20 strictly correlated electrons in a harmonic dot

In the continuous plane, 20 electrons have the angle-averaged density ρ of oscillator orbitals of unit length. By radial nodes and angular momentum, the occupations are 2 in (0, 0), 4 in (0, 1), 2 in (1, 0), 4 in (0, 2), 4 in (1, 1) and 4 in (0, 3). Pairs at distance d repel with w = 1/d. V is the least mean repulsion of any plan, a joint distribution of the 20 positions with density ρ.

Bounds on V are rounded outwards (lower ones down, upper ones up), and percentages come from the printed numbers unless stated otherwise.

A first bound uses only ∫r²ρ = 2·1 + 4·2 + 2·3 + 4·3 + 4·4 + 4·4 = 60. As Σ_{i<j} d² = 20Σ|r_i|² − |Σr_i|², the mean d² of the 190 pairs is at most (2/19)·60 ≈ 6.32, and since w is falling and convex in d², V is at least 190 times w at that d²: V ≥ 75.

Upper bounds. The mean number N(r) within r is 1, 2, … at r = 0.482, 0.673, 0.825, 0.961, 1.09, 1.21, 1.32, 1.42, 1.52, 1.62, 1.71, 1.80, 1.89, 1.98, 2.08, 2.19, 2.31, 2.46, 2.68. Cut ρ into 2000 thin annuli of equal weight, deal them into 100 equally likely configurations, optimize each one's angles and rotate it at random. Placing electrons at N(r) = t, 1 + t, 2 + t, … for 0 < t < 1 gives V ≤ 102.007, the zigzag t, 2 − t, 2 + t, 4 − t, 4 + t, … gives 101.920, and annealing the deal gives 101.823 (10 s).

Lower bounds. Suppose w ≥ g = u(r) + u(r′) + Σ_{l≤L} K_l(r, r′) cos lθ at all radii and mutual angles θ, where each kernel K_l is positive semidefinite. Summed over all pairs and self-pairs, its term is a sum of squared multipole moments, which average at least those of ρ (zero for l > 0). So V ≥ 19∫ρu + ½∬ρρK₀ − ½Σ∫ρK_l(r, r). A semidefinite program finds g in 20 radial splines, and interval arithmetic checks it everywhere, lowering it slightly where needed. Gaps to the best plan are relative to its repulsion:
L | unknowns | V ≥ | gap | time | g at r = r′ = 1.6
0 | 210 | 66.219 | 35% | 5 s | 0.312
1 | 420 | 86.116 | 15% | 7 s | 0.441 + 0.193 cos θ
2 | 630 | 94.314 | 7.4% | 9 s | 0.518 + 0.311 cos θ + 0.106 cos 2θ
3 | 840 | 98.176 | 3.6% | 10 s | 0.571 + 0.393 cos θ + 0.172 cos 2θ + 0.064 cos 3θ
4 | 1050 | 100.074 | 1.7% | 15 s | 0.610 + 0.453 cos θ + 0.224 cos 2θ + 0.106 cos 3θ + 0.038 cos 4θ
6 | 1470 | 101.473 | 0.34% | 22 s | 0.657 + 0.532 cos θ + 0.288 cos 2θ + 0.159 cos 3θ + 0.084 cos 4θ + 0.039 cos 5θ + 0.014 cos 6θ
8 | 1890 | 101.728 | 0.093% | 33 s | 0.678 + 0.567 cos θ + 0.319 cos 2θ + 0.186 cos 3θ + 0.105 cos 4θ + 0.057 cos 5θ + 0.028 cos 6θ + 0.011 cos 7θ + 0.003 cos 8θ
12 | 2730 | 101.741 | 0.081% | 49 s | 0.681 + 0.572 cos θ + 0.324 cos 2θ + 0.190 cos 3θ + 0.110 cos 4θ + 0.060 cos 5θ + 0.030 cos 6θ + 0.013 cos 7θ + 0.005 cos 8θ + 0.001 cos 9θ
Terms of g under 0.0005 in size are left out.

So 101.741 ≤ V ≤ 101.823. What follows is uncertified. In the best plan, multipole fluctuations account for 3% of the unrounded gap (l = 0), 3% (l = 1), 5% (l = 2), 4% (l = 3), 4% (l = 4), 3% (l = 5) and 2% (l = 7). The rest is any other l, w − g on the plan's pairs, and discretization.

The bound's derivative approximates the Kantorovich potential v = δV/δρ; a trap −v would balance the repulsion. The last three columns are averages over the best plan, for an electron at r and for the count within r:
r | N(r) | ρ | v − v(3.1) | r² × outward force | distance to nearest neighbour | count's variance
0.22 | 0.20 | 1.3 | 7.82 | 0.03 | 0.85 | 0.2
0.38 | 0.61 | 1.4 | 7.70 | 0.14 | 0.87 | 0.2
0.78 | 2.69 | 1.4 | 7.11 | 1.20 | 0.89 | 0.5
1.1 | 5.11 | 1.2 | 6.36 | 3.21 | 0.90 | 0.8
1.3 | 6.84 | 1.1 | 5.79 | 5.17 | 0.90 | 0.3
1.5 | 8.76 | 1.1 | 5.15 | 7.64 | 0.94 | 0.8
1.7 | 10.88 | 1.0 | 4.43 | 10.73 | 0.97 | 0.6
1.9 | 13.09 | 0.91 | 3.68 | 13.80 | 1.0 | 0.7
2.1 | 15.17 | 0.74 | 2.92 | 16.26 | 1.0 | 0.6
2.4 | 17.62 | 0.43 | 1.88 | 18.80 | 1.2 | 0.4
2.8 | 19.34 | 0.14 | 0.706 | 20.24 | 1.3 | 0.5
3.1 | 19.80 | 0.044 | 0 | 20.53 | 1.6 | 0.2

How closely the rounded series for g follow w at r = r′ = 1.6 (rounded and not yet lowered, they can slightly exceed it):
θ | w | L = 1 | L = 2 | L = 4 | L = 12
15° | 2.394 | 0.627 | 0.910 | 1.336 | 1.712
30° | 1.207 | 0.608 | 0.840 | 1.095 | 1.188
45° | 0.817 | 0.577 | 0.738 | 0.817 | 0.814
60° | 0.625 | 0.538 | 0.621 | 0.600 | 0.623
75° | 0.513 | 0.491 | 0.507 | 0.477 | 0.513
90° | 0.442 | 0.441 | 0.412 | 0.424 | 0.442
105° | 0.394 | 0.391 | 0.346 | 0.393 | 0.393
120° | 0.361 | 0.345 | 0.310 | 0.359 | 0.360
150° | 0.324 | 0.274 | 0.302 | 0.311 | 0.323
180° | 0.312 | 0.248 | 0.313 | 0.313 | 0.314

Each program's dual is a relaxed pair distribution. In any plan 20 + 2⟨Σ_{i<j} cos lθ⟩ is a mean square, but these distributions need to keep it nonnegative only for l ≤ L:
l | L = 1 | L = 2 | L = 4 | L = 12 | plan
1 | 0.05 | 0.2 | 0.1 | 0.1 | 0.1
2 | −351 | 0.3 | 1.0 | 0.3 | 0.3
3 | 76 | −338 | 0.9 | 4 | 4
4 | 375 | 91 | 4 | 2.5 | 1.9
5 | −70 | 52 | −288 | 0.7 | 0.7
6 | −307 | 337 | 108 | 18 | 24